A two-dimensional donor in a lens-shaped cavity

Hard parabolas keep an electron to r + z < 6 and r − z < 12, with H = −½∇² − 1/r, in effective atomic units. Enclose E, the lowest level that is odd in y, in the continuum (y, z) plane.

Bounds are rounded outwards (lower ones down, upper ones up), as are the least and greatest ratios before they are added. Gaps come from the printed numbers.

The cavity runs from z = −6 to 3, so the free atom gives E ≥ −2/9. The disc of radius 3 about the nucleus fits inside, so a local-energy bound in it gives E ≤ 0.07982. The disc of radius 9 contains the cavity, so a local-energy bound in it gives E ≥ −0.2211.

With ξ = r + z, η = r − z and ψ = y f(ξ)g(η), r(H − ε)ψ/ψ = α(ξ) + β(η) − 1, where
  αf = −ξf″ − 1.5f′ − ½εξf,
  βg = −ηg″ − 1.5g′ − ½εηg.
For positive f and g that vanish at the wall, min α + min β ≥ 1 proves E ≥ ε, and max α + max β ≤ 1 proves E ≤ ε, since (H − ε)ψ/ψ then has one sign (Barta). Put ξ = 6t in f and η = 12t in g, with derivatives in t from now on. When a quotient's numerator and denominator are expanded in t^j(1 − t)^(n − j), it is a weighted mean of the ratios of their coefficients.

At ε = −0.22:
  αf = −(1/6)t f″ − 0.25f′ + 0.66t f, and a finite α needs f″(1) = −(3/2)f′(1),
  f = (1 − t)(11 − 13t + 8t² − 2t³) = 11 − 24t + 21t² − 10t³ + 2t⁴,
  α = (6 − 4.24t − 2.58t² + 5.28t³ − 1.32t⁴)/(11 − 13t + 8t² − 2t³),
  with ratios 6/11 ≈ 0.5455, 19.76/31 ≈ 0.6374, 20.7/35 ≈ 0.5914, 11.4/19 ≈ 0.6000, 3.14/4 ≈ 0.7850.
  6βg = −0.5t g″ − 0.75g′ + 7.92t g, and a finite β needs g″(1) = −(3/2)g′(1),
  g = (1 − t)(32 − 86t + 114t² − 85t³ + 35t⁴ − 6t⁵) = 32 − 118t + 200t² − 199t³ + 120t⁴ − 41t⁵ + 6t⁶,
  β = (88.5 − 158.06t − 47.87t² + 456.13t³ − 556.2t⁴ + 277.2t⁵ − 47.52t⁶)/[6(32 − 86t + 114t² − 85t³ + 35t⁴ − 6t⁵)],
  with ratios 88.5/192 ≈ 0.4609, 372.94/636 ≈ 0.5864, 489.33/984 ≈ 0.4973, 454.05/906 ≈ 0.5012, 271.87/504 ≈ 0.5394, 82.41/162 ≈ 0.5087, 12.18/24 ≈ 0.5075.
Since 0.545 + 0.460 > 1, E ≥ −0.22.

At ε = −0.12:
  αf = −(1/6)t f″ − 0.25f′ + 0.36t f,
  f = (1 − t)(9 − 7t + 2t²) = 9 − 16t + 9t² − 2t³,
  α = (4 − 0.26t − 2.52t² + 0.72t³)/(9 − 7t + 2t²),
  with ratios 4/9 ≈ 0.4444, 11.74/20 ≈ 0.5870, 8.96/15 ≈ 0.5973, 1.94/4 ≈ 0.4850.
  3βg = −0.25t g″ − 0.375g′ + 2.16t g,
  g = (1 − t)(37 − 75t + 83t² − 54t³ + 20t⁴ − 3t⁵) = 37 − 112t + 158t² − 137t³ + 74t⁴ − 23t⁵ + 3t⁶,
  β = (42 − 75.58t + 42.125t² + 50.405t³ − 87.39t⁴ + 43.2t⁵ − 6.48t⁶)/[3(37 − 75t + 83t² − 54t³ + 20t⁴ − 3t⁵)],
  with ratios 42/111 ≈ 0.3784, 176.42/441 ≈ 0.4000, 294.225/789 ≈ 0.3729, 303.105/804 ≈ 0.3770, 190.775/483 ≈ 0.3950, 62.235/162 ≈ 0.3842, 8.28/24 ≈ 0.3450.
Since 0.598 + 0.401 < 1, E ≤ −0.12.

Polynomials fitted to flatten α and β do better, and are checked exactly. Numerical solutions guide the fits and each ε. The ranges are taken at ε ≈ E, and gaps are relative to the free level's binding 2/9. Degrees 2 and 3 gave no enclosure.
degree | range of α | range of β | lower | upper | relative gap | seconds
4 | 0.034 | 0.15 | −0.32 | −0.13 | 0.86 | 0.2
6 | 3.2e-4 | 0.0080 | −0.1759 | −0.1710 | 0.022 | 0.2
8 | 1.6e-6 | 1.5e-4 | −0.172866 | −0.172787 | 3.6e-4 | 0.1
11 | 2.0e-10 | 1.5e-7 | −0.172823681 | −0.172823602 | 3.6e-7 | 0.1
α and β approach the separation constants 0.5508 and 0.4492 (uncertified).

Varying the limit on r + z:
limit on r + z | lower | upper
4.2 | −0.09822 | −0.09821
5.4 | −0.15550 | −0.15549
6 | −0.17283 | −0.17282
8.4 | −0.20634 | −0.20633